Ground-state conditions on ⟨ZZ⟩ for the mixed-field Ising model on the rectangular lattice, J = (1, −0.4), g = 2, h = 2

Spins 1/2 with Pauli matrices X, Y, Z sit on the infinite rectangular lattice (a square lattice of coupled chains). Its 2D cell has one site (A), and A(1,0) is A shifted by (1,0) cells. Each cell's two bonds form two symmetry classes:
class 1, J₁ = 1: A–A(1,0) (making chains)
class 2, J₂ = −0.4: A–A(0,1) (making chains)
H = Σ J ZᵢZⱼ − h Σ Xᵢ − g Σ Zᵢ counts each bond once, with g = 2 and h = 2. Bound z₂, the mean of ⟨ZZ⟩ over the class-2 bonds, from both sides, for every periodic state that has the least energy per site, e.

Bounds and ranges are rounded outwards (lower ends down, upper ends up). Widths and percentages come from the printed numbers.

Let z₁, z₂ be the means of ⟨ZZ⟩ over each class, x that of ⟨X⟩ over the sites and m that of ⟨Z⟩ over the sites. Then e = z₁ − 0.4 z₂ − 2x − 2m. A ground state is stationary, ⟨[H, O]⟩ = 0 for any local O. It is also stable, ⟨P†[H, P]⟩ ≥ 0, as no local operator P can lower its energy (Bratteli–Kishimoto–Robinson). Both conditions are linear in the state, so they survive averaging over symmetries.

Call A site 0 and its neighbours A(1,0), A(−1,0), A(0,1), A(0,−1) sites 1 to 4. Then
  [H, Z₀]/2i = 2Y₀
  [H, Y₀]/2i = 2X₀ − 2Z₀ − X₀Z₁ − X₀Z₂ + 0.4 X₀Z₃ + 0.4 X₀Z₄
For P = aZ₀ + ibY₀, stability reads a²(2x) + 2ab(2) + b²(2m + 2x − 2z₁ + 0.8 z₂) ≥ 0 for all real a and b. In particular a = ±b gives 4x + 2m − 2z₁ + 0.8 z₂ + 4 ≥ 0 and 4x + 2m − 2z₁ + 0.8 z₂ − 4 ≥ 0.
Stationarity of Y₀Z₁, with equivalent strings merged, is
  −x + 2⟨X₀Z₁⟩ + 2⟨Y₀Y₁⟩ − 2z₁ − ⟨X₀Z₁Z₂⟩ + 0.8 ⟨X₀Z₁Z₃⟩ = 0.

Any state bounds e from above. These repeat a unit along the given cell vectors, perhaps with commuting or disjoint gates on top, so that interval arithmetic can evaluate them on the infinite lattice.
optimized unit | repeated by | e ≤
one unentangled spin | (1,0) (0,1) | −2.5888
one spin with 2 commuting gates exp(−iθSᶻSᶻ), one a bond, in local axes | (1,0) (0,1) | −2.6432
one 16-site cluster | (3,2) (2,−4) | −2.6358
one 16-site cluster joined by four 4-site gates | (3,2) (2,−4) | −2.6472

The matrix ⟨P†Q⟩ over any list of operators is positive semidefinite in every state. A ground state averaged over symmetries keeps its energy, so entries can be equated under translations and 4 point operations, and many vanish or coincide by spin symmetries and time reversal. Optimizing over the remaining entries, or moments, is a semidefinite program, whose dual certificate is verified in interval arithmetic. The list is centred on A, with 1 included, and reach is the sum of an operator's sites' distances from the centre, in bonds. This positivity uses X, Y, Z to reach 2 (39); H's own bond strings to reach 5 (36); other Pauli strings on bonds to reach 1 (32); products of spins two steps apart to reach 2 (126). Stability uses X, Y, Z to reach 2 (39); bond strings to reach 1 (36). The equations come from those short products O of two listed operators whose commutator needs no new moment. Each row minimizes and maximizes z₂, and also e where no trial energy is assumed.
row | constraints | moments | equations | z₂ | width, of the possible 2 | e | seconds for z₂
1 | positivity, and e at most the unentangled state's | 1168 | 0 | 0.113 to 0.505 | 20% | ≥ −2.6489 | 3
2 | positivity, and e at most the best trial state's | 1168 | 0 | 0.280 to 0.346 | 3.3% | ≥ −2.6489 | 3
3 | positivity and stationarity, with no trial state | 1168 | 53 | −0.714 to 0.732 | 72% | −2.6489 to 3.1988 | 2
4 | row 3, and stability for P on one site | 1168 | 53 | 0.267 to 0.359 | 4.6% | −2.6489 to −2.5822 | 3
5 | row 3, and stability for sums of one-site operators | 1246 | 71 | 0.305 to 0.320 | 0.75% | −2.6489 to −2.6392 | 3
6 | row 5, with bond strings in those sums | 1490 | 137 | 0.308 to 0.315 | 0.35% | −2.6489 to −2.6475 | 6
7 | row 6 without stationarity | 1490 | 0 | 0.306 to 0.318 | 0.60% | −2.6489 to −2.6472 | 6
8 | row 6, and e at most the best trial state's | 1490 | 137 | 0.308 to 0.315 | 0.35% | ≥ −2.6489 | 6
9 | row 8 with longer lists | 2893 | 322 | 0.309 to 0.314 | 0.25% | ≥ −2.6487 | 41

Row 9 takes three-spin products to reach 2 (162) for positivity and X, Y, Z to reach 3 (75) for stability. The trial energy alone (row 2) leaves a window of 0.066, stability and stationarity alone (row 6) leave 0.007, and together (row 8) they leave 0.007. With no wavefunction at all, the conditions prove e ≤ −2.6475, which beats every trial state here.

The rows' certificates aren't printed. Row 9 gives the best lower bound on e, and row 6 the best upper one. So −2.6487 ≤ e ≤ −2.6475. Diagonalizing 16 sites with periods (4,0) (0,4) gives an uncertified −2.6496, which the lower bound rules out for the infinite lattice.
The result is 0.309 ≤ z₂ ≤ 0.314, from row 9. The unentangled state has 0.308, which is ruled out, and the best trial state has 0.308, which is ruled out. Row 8 also bounds other symmetry-averaged means:
mean | proved range
z₁ | 0.138 to 0.149
x | 0.833 to 0.835
m | 0.497 to 0.502
ZZ on A–A(1,1) (2 steps apart) | 0.216 to 0.233
ZZ on A–A(2,0) (2 steps apart) | 0.266 to 0.281
ZZ on A–A(2,1) (3 steps apart) | 0.244 to 0.274

At other fields, row 6 needs no trial state to give:
h | z₂ | e | width of e's range, relative to its lower end
0.5 | 0.674 to 0.757 | −1.5478 to −1.5167 | 2.0%
1 | 0.491 to 0.507 | −1.8678 to −1.8628 | 0.27%
1.5 | 0.380 to 0.391 | −2.2432 to −2.2407 | 0.11%
2.5 | 0.255 to 0.260 | −3.0748 to −3.0739 | 0.029%
3 | 0.215 to 0.218 | −3.5151 to −3.5145 | 0.017%
4 | 0.159 to 0.160 | −4.4253 to −4.4250 | 0.0068%